Ground-state phase diagram of the Ising model on the hyperkagome lattice

The infinite hyperkagome lattice has sites (1,−1,−1), (2,0,−1), (−1,1,−1), (1,0,0), (0,1,0), (−1,2,0), (−1,−1,1), (0,0,1), (2,2,1), (0,−1,2), (2,1,2), (1,2,2), repeated with periods (4,0,0), (0,4,0) and (0,0,4), with metric R² = x² + y² + z². Each site has a spin σ = ±1, and H = Σ J σᵢσⱼ, counting each pair once, with couplings labelled by symmetry class.

class | R² | example | pairs per site
1 | 2 | (1,0,0) to (0,1,0) | 2
2 | 6 | (2,0,−1) to (0,1,0) | 2
2‴ | 6 | (1,0,0) to (2,2,1) | 1

Bound the ground-state energy per site, E₀, for all real J₁, J₂ and J₂‴.

With spatial averages C = ⟨σᵢσⱼ⟩, the energy per site is E = 2J₁C₁ + 2J₂C₂ + J₂‴C₂‴. An inequality that holds in every state of a small cluster can be averaged over all the cluster's symmetry images. That makes it a linear constraint on these moments in any configuration, periodic or not. Below, a, b, c, … are the values on a cluster's sites, in order, and brackets give the classes of their pairs.

On the triangle a (2,0,−1), b (1,0,0), c (0,1,0) [ab, bc in class 1; ac in 2], ⟨(a−b+c)²⟩ = 3 − 4C₁ + 2C₂ ≥ 1, as the sum is odd, so L₁ = 1 − 2C₁ + C₂ ≥ 0.
On the equilateral triangle a (−1,2,0), b (0,0,1), c (−2,1,2) [ab, ac in 2; bc in 2‴], (b+c−a)² ≥ 1 gives L₂ = 1 − 2C₂ + C₂‴ ≥ 0.
On the sites of L₂, (a+b+c)² ≥ 1 gives L₃ = 1 + 2C₂ + C₂‴ ≥ 0.
On the sites of L₁, (a+b+c)² ≥ 1 gives L₄ = 1 + 2C₁ + C₂ ≥ 0.
On (1,0,0), (0,1,0), (0,0,1) [all pairs in class 1], (a+b+c)² ≥ 1 gives L₅ = 1 + 3C₁ ≥ 0.
On a (−1,2,0), b (0,1,0), c (1,0,0), d (2,2,1), e (3,2,0), f (1,3,−1) [ab, bc, de in 1; cd, ef, fa in 2‴], one of a = b, b = c, c ≠ d, d = e, e ≠ f, f ≠ a must fail. Their failure rates obey 3(1 − C₁)/2 + 3(1 + C₂‴)/2 ≥ 1, or L₆ = 4 − 3C₁ + 3C₂‴ ≥ 0.

These, with the obvious 1 − C₂‴ ≥ 0, enclose a polytope with 9 vertices. As E is linear, its least value at a vertex bounds E₀ from below.

vertex | k with Lₖ = 0 | C₁ | C₂ | C₂‴ | E
I | 1, 2 | 1 | 1 | 1 | 2J₁ + 2J₂ + J₂‴
II | 2, 3, 6 | 1/3 | 0 | −1 | (2J₁ − 3J₂‴)/3
III | 1, 3, 4 | 0 | −1 | 1 | J₂‴ − 2J₂
IV | 2, 5 | −1/3 | 1 | 1 | (6J₂ + 3J₂‴ − 2J₁)/3
V | 2, 3, 5 | −1/3 | 0 | −1 | (−2J₁ − 3J₂‴)/3
VI | 3, 4, 5 | −1/3 | −1/3 | −1/3 | (−2J₁ − 2J₂ − J₂‴)/3
VII | 1, 2, 6 | 5/9 | 1/9 | −7/9 | (10J₁ + 2J₂ − 7J₂‴)/9
VIII | 1, 3, 6 | 7/15 | −1/15 | −13/15 | (14J₁ − 2J₂ − 13J₂‴)/15
IX | 4, 5 | −1/3 | −1/3 | 1 | (3J₂‴ − 2J₁ − 2J₂)/3

Periodic structures realize these:
I: σ = +1 everywhere.
II: σ = −1 only at (1,0,0), (0,0,1), (1,2,2), (0,3,2), (2,0,3), (1,3,3), with periods (4,0,0), (0,4,0), (0,0,4) (12-site cell).
III: σ = −1 only at (0,1,0), (3,2,0), (1,2,2), (0,3,2), (3,1,3), (1,3,3), with periods (4,0,0), (0,4,0), (0,0,4) (12-site cell).
IV: σ = −1 only where x + 2y ≡ 0, 3 mod 4 (12-site cell).
V: σ = −1 only at (0,0,1), (2,2,1), (3,3,1), (1,2,2), (3,1,3), (1,3,3), with periods (4,0,0), (0,4,0), (0,0,4) (12-site cell).
VI: σ = −1 only where x + 2y ≡ 0, 1 mod 4 (12-site cell).
VII: σ = −1 only at (1,0,−4), (2,1,−2), (2,0,−1), (3,1,−1), (1,0,0), (0,1,0), (3,2,0), (0,0,1), (3,3,1), (0,3,2), (3,2,4), (2,2,5), (3,3,5), (2,1,6), (1,2,6), (0,3,6), (2,0,7), (1,3,7), with periods (4,0,0), (0,4,0), (0,0,12) (36-site cell).

No structure was found for VIII or IX, so the bounds do not meet everywhere. At J₁ = 3, J₂ = 1, J₂‴ = −1, for example, IX and III give −11/3 ≤ E₀ ≤ −3, a gap of 6.7% of the range of the realized vertices' energies, −3 to 7. A realized vertex is a ground state wherever no adjacent vertex (in brackets) is lower:
I: J₁ + 2J₂ ≤ 0 (III), J₁ ≤ 0 (IV), J₁ + 2J₂ + 2J₂‴ ≤ 0 (VII).
II: J₁ ≤ 0 (V), 2J₁ + J₂ + J₂‴ ≥ 0 (VII), 2J₁ + J₂‴ ≥ J₂ (VIII).
III: J₁ + 2J₂ ≥ 0 (I), 2J₂ ≥ J₁ + 2J₂‴ (VI), J₁ + 2J₂ ≥ 2J₂‴ (VIII), 2J₂ ≥ J₁ (IX).
IV: J₁ ≥ 0 (I), J₂ + J₂‴ ≤ 0 (V), J₂ ≤ 0 (IX).
V: J₁ ≥ 0 (II), J₂ + J₂‴ ≥ 0 (IV), J₂‴ ≥ J₂ (VI).
VI: J₁ + 2J₂‴ ≥ 2J₂ (III), J₂ ≥ J₂‴ (V), J₂‴ ≥ 0 (IX).
VII: J₁ + 2J₂ + 2J₂‴ ≥ 0 (I), 2J₁ + J₂ + J₂‴ ≤ 0 (II), 2J₁ + 4J₂ + J₂‴ ≤ 0 (VIII).

The last table starts from the box in which each moment has its own range, and admits the Lₖ by cluster size. It counts the region's vertices and those that a structure realizes. The searches whose results were kept took 0.5 s.

inequalities | vertices | realized | relative volume
none | 8 | 1 | 4.95
up to 3 sites | 7 | 5 | 1.001
up to 6 sites | 9 | 7 | 1.000